Two electrons in a prolate quantum dot

Two electrons in a trap with frequencies 3, 3 and 1 have the relative Hamiltonian H = p² + ¼[9(x² + y²) + z²] + λ/r on ℝ³, in oscillator units, with λ = 14. E₁ ≤ E₂ ≤ … are its triplet levels that are even in z, with angular momentum 1 about that axis.

Bounds, including ρ, are rounded outwards (lower ones down, upper ones up). Gaps come from the printed numbers.

At λ = 0, the levels (i + ½) + 3(j + 1), with i even and j = 1, 3, …, begin with 6.5 at (0, 1), 8.5 at (2, 1), 10.5 at (4, 1), 12.5 at (0, 3), 12.5 at (6, 1), 14.5 at (2, 3), 14.5 at (8, 1), 16.5 at (4, 3), 16.5 at (10, 1) and 18.5 at (0, 5). The tangent 14/r ≥ 21/3.05 − 7r²/3.05³ takes 0.986867 off each squared trap frequency, leaving modes 0.11460 and 2.83075. So E₁ ≥ 12.604 from 6.88525 + 0.5 × 0.11460 + 2 × 2.83075 and E₂ ≥ 12.833 from 6.88525 + 2.5 × 0.11460 + 2 × 2.83075.

Trial functions are rᵏ Y(l, m = 1) exp(−0.425r²), with θ the angle from the z axis and |l| ≤ k ≤ D. H sends rᵏ to [l(l + 1) − k(k + 1)]rᵏ⁻² + λrᵏ⁻¹ + (1.7k + 2.55)rᵏ + (1.5275 − 2 cos²θ)rᵏ⁺², and between l = 1, 3 and 5, cos²θ has diagonal 1/5, 7/15, 19/39 and couplings √(8/175) and √(40/693).

Levels rise with λ, and if Eₙ₊₁ ≥ ρ, a state with mean η < ρ and variance σ² proves Eₙ ≥ η − σ²/(ρ − η). So start from E₁₀ ≥ 18.5, and raise λ while the Ritz value of E₉ (D = 28) stays under that.
λ | Ritz values just below η | η − σ²/(ρ − η) | from here on
5 | 15.53, 16.16, 16.84, 18.03 | 18.4420 − 0.0014/(18.5 − 18.4420) | E₉ ≥ 18.417
6 | 14.69, 16.02, 16.49, 17.31 | 18.33657 − 0.0153/(18.417 − 18.33657) | E₈ ≥ 18.146
7.5 | 13.66, 15.24, 16.69, 16.98 | 18.0161 − 0.00038/(18.146 − 18.0161) | E₇ ≥ 18.013
10.25 | 13.56, 14.88, 16.26, 17.77 | 17.8877 − 0.0034/(18.013 − 17.8877) | E₆ ≥ 17.86
10.25 | 12.08, 13.56, 14.88, 16.26 | 17.7730 − 0.00063/(17.86 − 17.7730) | E₅ ≥ 17.765
13.75 | 13.31, 14.89, 16.34 | 17.6272 − 0.0011/(17.765 − 17.6272) | E₄ ≥ 17.619

At λ = 14, take ρ = 17.619. On the lowest three Ritz vectors, each negative eigenvalue μ of H − ρ against (H − ρ)² gives one of Lehmann's lower bounds ρ + 1/μ, from E₃ down. E₁'s gap is relative to its Coulomb shift 6.90.
D | functions | E₃ | E₂ | E₁ | σ² for E₁ | gap | time
4 | 6 | [14.38, 20.45] | ≤ 17.993 | ≤ 15.205 | 4.9 | – | 8 ms
6 | 12 | [14.94, 18.52] | [11.42, 16.63] | ≤ 14.172 | 3.6 | – | 10 ms
8 | 20 | [15.32, 17.63] | [13.26, 15.82] | ≤ 13.688 | 2.0 | – | 10 ms
12 | 42 | [15.49, 16.77] | [13.66, 15.13] | [12.81, 13.43] | 0.34 | 9.0% | 20 ms
16 | 72 | [15.91, 16.49] | [14.85, 14.99] | [13.3917, 13.3986] | 0.023 | 0.10% | 50 ms
24 | 156 | [16.4312, 16.4354] | [14.97293, 14.97315] | [13.3975529, 13.3975578] | 2.0×10⁻⁵ | 7.1×10⁻⁵% | 0.11 s
32 | 272 | [16.4352305, 16.4352350] | [14.97313215, 14.97313228] | [13.397557239, 13.397557242] | 6.5×10⁻⁹ | 4.3×10⁻⁸% | 0.23 s
Neither 8.5 nor 12.833 could have served as Temple's ρ for E₁. E₁'s trial state has weights 0.0983, 0.4030, 0.3191, 0.1315, 0.0376, 0.0085, 0.0016, 0.0003 in l = 1, 3, 5, 7, 9, 11, 13, 15, and under 0.0001 in each other l.